Chiral XY chain with a biquadratic coupling in the potential (1 − cos x)

An infinite classical chain has planar spins at angles xᵢ, and H = Σ [W(xᵢ₊₁ − xᵢ) + V(xᵢ)], with W(d) = 1 − cos(d − a) + 0.2(1 − cos 2d) and V(x) = (1 − cos x). Bound the least energy per site, E₀, over all configurations and mean twists, for a = 30°, 75°, 90°, 110°, 145° and 165°.

Bounds are rounded outwards (lower ones down, upper ones up) after allowing for numerical error, so even a round value can move by one in the last place. Gaps come from the printed bounds.

Give the link from x to y the energy W(y − x) + (V(x) + V(y))/2 + u(y) − u(x). For any bounded u the last two terms telescope, so the cheapest link bounds E₀ from below. The symmetry (x, y) → (−y, −x) allows an odd u, so take u = Σ bₘ sin mx, with m = 1 to n. A linear program chooses the bₘ, and interval arithmetic on a refined grid, with a bound on the curvature between its points, proves each minimum. By periodicity only |y − x − a| ≤ π matters.

For a = 30°, the trial state, from a search of periodic ones, has every x = 0°. It gives E₀ ≤ 0.13398. With u = 0 a cheapest link runs from about −7° to 7°, and changes sin x by 0.24, which a chain cannot do on average. Percentages are relative to the upper bound.

n | bₘ | lower bound | gap
0 | – | 0.0694 | 48%
1 | 0.5 | 0.13397 | 0.0075%

For a = 75°, the trial state has every x = 0°. It gives E₀ ≤ 0.74119, while states with mean steps of 51.4° and 60° lie 22% and 27% higher (such comparisons use unrounded energies, and omit rivals with periods over 7 sites, which can lie closer or slightly lower). With u = 0 a cheapest link runs from about −20° to 20°, and changes sin x by 0.68.

n | bₘ | lower bound | gap
0 | – | 0.406 | 45%
1 | 0.71 | 0.7168 | 3.3%
2 | 0.74, 0.11 | 0.74116 | 0.0040%

For a = 90°, the trial state has every x = 0°. It gives E₀ ≤ 1.00001, while states with mean steps of 51.4° and 60° lie 3.4% and 4.4% higher. With u = 0 a cheapest link runs from about −26° to 26°, and changes sin x by 0.88.

n | bₘ | lower bound | gap
0 | – | 0.561 | 44%
1 | 0.5 | 0.888 | 11%
2 | 0.500, 0.202 | 0.99566 | 0.43%
3 | 0.5239, 0.1956, 0.0270 | 0.99999 | 0.0020%

For a = 110°, the trial state takes x = 0°, 59.9°, 217°, 338.5°, 381.5°, 503°, 660.1° and repeats 720° further on, a mean step of 102.9°. It gives E₀ ≤ 1.17516, while states with mean steps of 90° and 120° lie 0.26% and 0.61% higher. With u = 0 a cheapest link runs from about −44° to 44°, and changes sin x by 1.4.

n | bₘ | lower bound | gap
0 | – | 0.752 | 36%
1 | 0.266 | 1.052 | 10%
2 | 0.237, 0.087 | 1.1566 | 1.6%
3 | 0.2383, 0.0779, 0.0145 | 1.17173 | 0.29%
5 | not listed | 1.17486 | 0.026%

For a = 145°, the trial state takes x = 0°, 152.1°, 321.2°, 466.6°, 647.2°, 792.8°, 973.4°, 1118.8°, 1287.9° and repeats 1440° further on, a mean step of 160°. It gives E₀ ≤ 1.03799, while states with mean steps of 154.3° and 144° lie 0.47% and 4.3% higher. With u = 0 a cheapest link runs from about −70° to 70°, and changes sin x by 1.9.

n | bₘ | lower bound | gap
0 | – | 0.827 | 20%
1 | 0.09 | 0.9960 | 4.0%
2 | 0.078, 0.045 | 1.0239 | 1.4%
3 | 0.0814, 0.0557, 0.0099 | 1.03726 | 0.070%

For a = 165°, the trial state takes x = 81.7°, 278.3° and repeats 360° further on, a mean step of 180°. It gives E₀ ≤ 0.96263, while states with mean steps of 154.3° and 144° lie 8.8% and 19% higher. With u = 0 a cheapest link runs from about −77° to 77°, and changes sin x by 1.9.

n | bₘ | lower bound | gap
0 | – | 0.8701 | 9.6%
1 | 0.037 | 0.9423 | 2.1%
2 | 0.0213, 0.0570 | 0.95565 | 0.73%
3 | 0.0171, 0.1192, 0.0155 | 0.96251 | 0.012%

The lower bounds took 4 s.